Band bottom of a hexagonal array of quantum dots with plane group p3

A particle in the infinite continuum has H = −∇²/(4π²) + V. The cell is spanned by two unit vectors 120° apart. With centres in fractional coordinates, V = −1.5 in discs of radius 0.15 centred at (1/2, 0.45), (0.55, 0.05) and (0.95, 1/2); and V = 0 elsewhere. Bound its least energy E₀.

Bounds are rounded outwards (lower ones down, upper ones up), and each term in a sum's upper bound is rounded up. Percentage widths come from the printed numbers.

The discs fill f = 3×π×0.15²/(√3/2) ≈ 0.24486 of the cell. So ⟨V⟩ ≈ −0.36729, its variance is σ² ≈ 0.4160, and −1.5 ≤ E₀ ≤ −0.367. Wave vectors are listed in the reciprocal basis, so exp(2πi G·r) is periodic for integers G = (h, j), and |G|² = (4/3)[h² + hj + j²]. The ground state is periodic, and every wave but the constant has kinetic energy t = |G|² ≥ 4/3. Temple's bound is ⟨V⟩ − σ²/(4/3 − 1.5 − ⟨V⟩) ≥ −2.45, no better than min V. Capping all those t at 4/3 lowers H to 4/3 + V minus 4/3 times the projector on the constant. So E is a lower bound if 4/3 + V − E is positive, with harmonic mean at least 4/3. At E = −0.789 that mean is 1/(0.24486/(4/3 − 0.711) + 0.75514/(4/3 + 0.789)) ≈ 1.3346.

The Fourier coefficients are V(G) = V f F S, where F = 2J₁(x)/x at x = 2π|G| × radius, and S is the mean of exp(−2πi G·r) over the centres. Let w sum |V(G)|² over a set of equivalent G, so that by Parseval the w total σ². Off the constant, H ≥ t − 1.5, so by the Schur complement any E below −1/6 with Σ w/(t − 1.5 − E) ≤ ⟨V⟩ − E is a lower bound. Try E = −0.625, with F and w calculated from unrounded values:

G | count | t | x | F | S | w | w/(t − 0.875) ≤
(1, 0) | 6 | 4/3 | 1.09 | 0.859 | −0.333 + 0.206i | 0.09173 | 0.2002
(1, 1) | 6 | 4 | 1.88 | 0.617 | −0.270 + 0.196i | 0.03423 | 0.0110
(2, 0) | 6 | 16/3 | 2.18 | 0.514 | 0.873 | 0.1628 | 0.0366
(1, 2) | 6 | 28/3 | 2.88 | 0.266 | −0.149 + 0.177i | 0.00305 | 0.0004
(2, 1) | 6 | 28/3 | 2.88 | 0.266 | −0.391 − 0.569i | 0.02723 | 0.0033
(3, 0) | 6 | 12 | 3.26 | 0.144 | −0.333 + 0.539i | 0.00675 | 0.0007
(2, 2) | 6 | 16 | 3.77 | 0.013 | 0.642 + 0.075i | 5.99×10⁻⁵ | 0.0001
(1, 3) | 6 | 52/3 | 3.92 | −0.019 | −0.224 + 0.484i | 8.02×10⁻⁵ | 0.0001
(3, 1) | 6 | 52/3 | 3.92 | −0.019 | 0.018 + 0.150i | 6.47×10⁻⁶ | 0.0001

The remaining 0.0901, or 22% of σ², has t ≥ 64/3 and adds at most 0.0045. The total, 0.2570, is under ⟨V⟩ − E ≥ 0.2577, so E₀ ≥ −0.625, which beats −0.789.

In real space, cut out a disc of radius 0.213 around each dot, with a free (Neumann) wall, which can only lower the energy. These don't overlap, and H ≥ 0 between them. At E = −0.794 the radial solution J₀(qr) has q ≈ 5.279, no node, and u′/u ≈ −2.27 at r = 0.15. The outer solution, with decay rate 5.599 and no slope at the wall, has the lower value −2.28 there. Joined, they make a positive u with Hu ≥ Eu, so E₀ ≥ −0.794, which is no better than −0.625.

Now keep all waves below t = Λ, and write [g] for a function's matrix in them. Schur's bound subtracts ([V²] − [V]²)/(Λ − 1.5 − E) from [V]. Capping the kinetic energy at Λ replaces [V] by [1/(Λ + V − E)]⁻¹ − Λ + E, since a positive g is at least [1/g]⁻¹. Either way, E is a lower bound if t plus that matrix has no eigenvalue below E.

waves | Λ | Ritz (upper) | Schur | capped | width/(⟨V⟩ − E₀) | time
1 | 4/3 | −0.36 | −0.92 | −0.79 | 343% | 14 ms
7 | 4 | −0.43 | −0.58 | −0.55 | 96% | 4 ms
19 | 28/3 | −0.482 | −0.507 | −0.504 | 18% | 5 ms
73 | 28 | −0.4911 | −0.4949 | −0.4948 | 3.0% | 16 ms
199 | 76 | −0.49222 | −0.49308 | −0.49307 | 0.68% | 0.1 s
595 | 676/3 | −0.49250 | −0.49267 | −0.49266 | 0.13% | 2.6 s

So −0.49266 ≤ E₀ ≤ −0.49250. From 73 waves on, the width falls about as Λ^−1.5. The Ritz state has kinetic energy 0.13, and 42% of its weight in the discs, which fill 24%.

Second-order perturbation theory has Σw/t ≈ 0.0688 + 0.0086 + 0.0305 + 0.0003 + 0.0029 + 0.0006 + 4×10⁻⁶ + 5×10⁻⁶ + 4×10⁻⁷, plus at most 0.0043. Its energy, in [−0.484, −0.478], is provably too high.

At other strengths:

V scaled by | ⟨V⟩ | capped, one wave | E₀ from 199 waves
−1 | 0.367 | 0.184 | [0.2716, 0.2721]
0.25 | −0.092 | −0.115 | [−0.0992, −0.0991]
1 | −0.367 | −0.789 | [−0.49307, −0.49222]
4 | −1.469 | −5.055 | [−3.297, −3.283]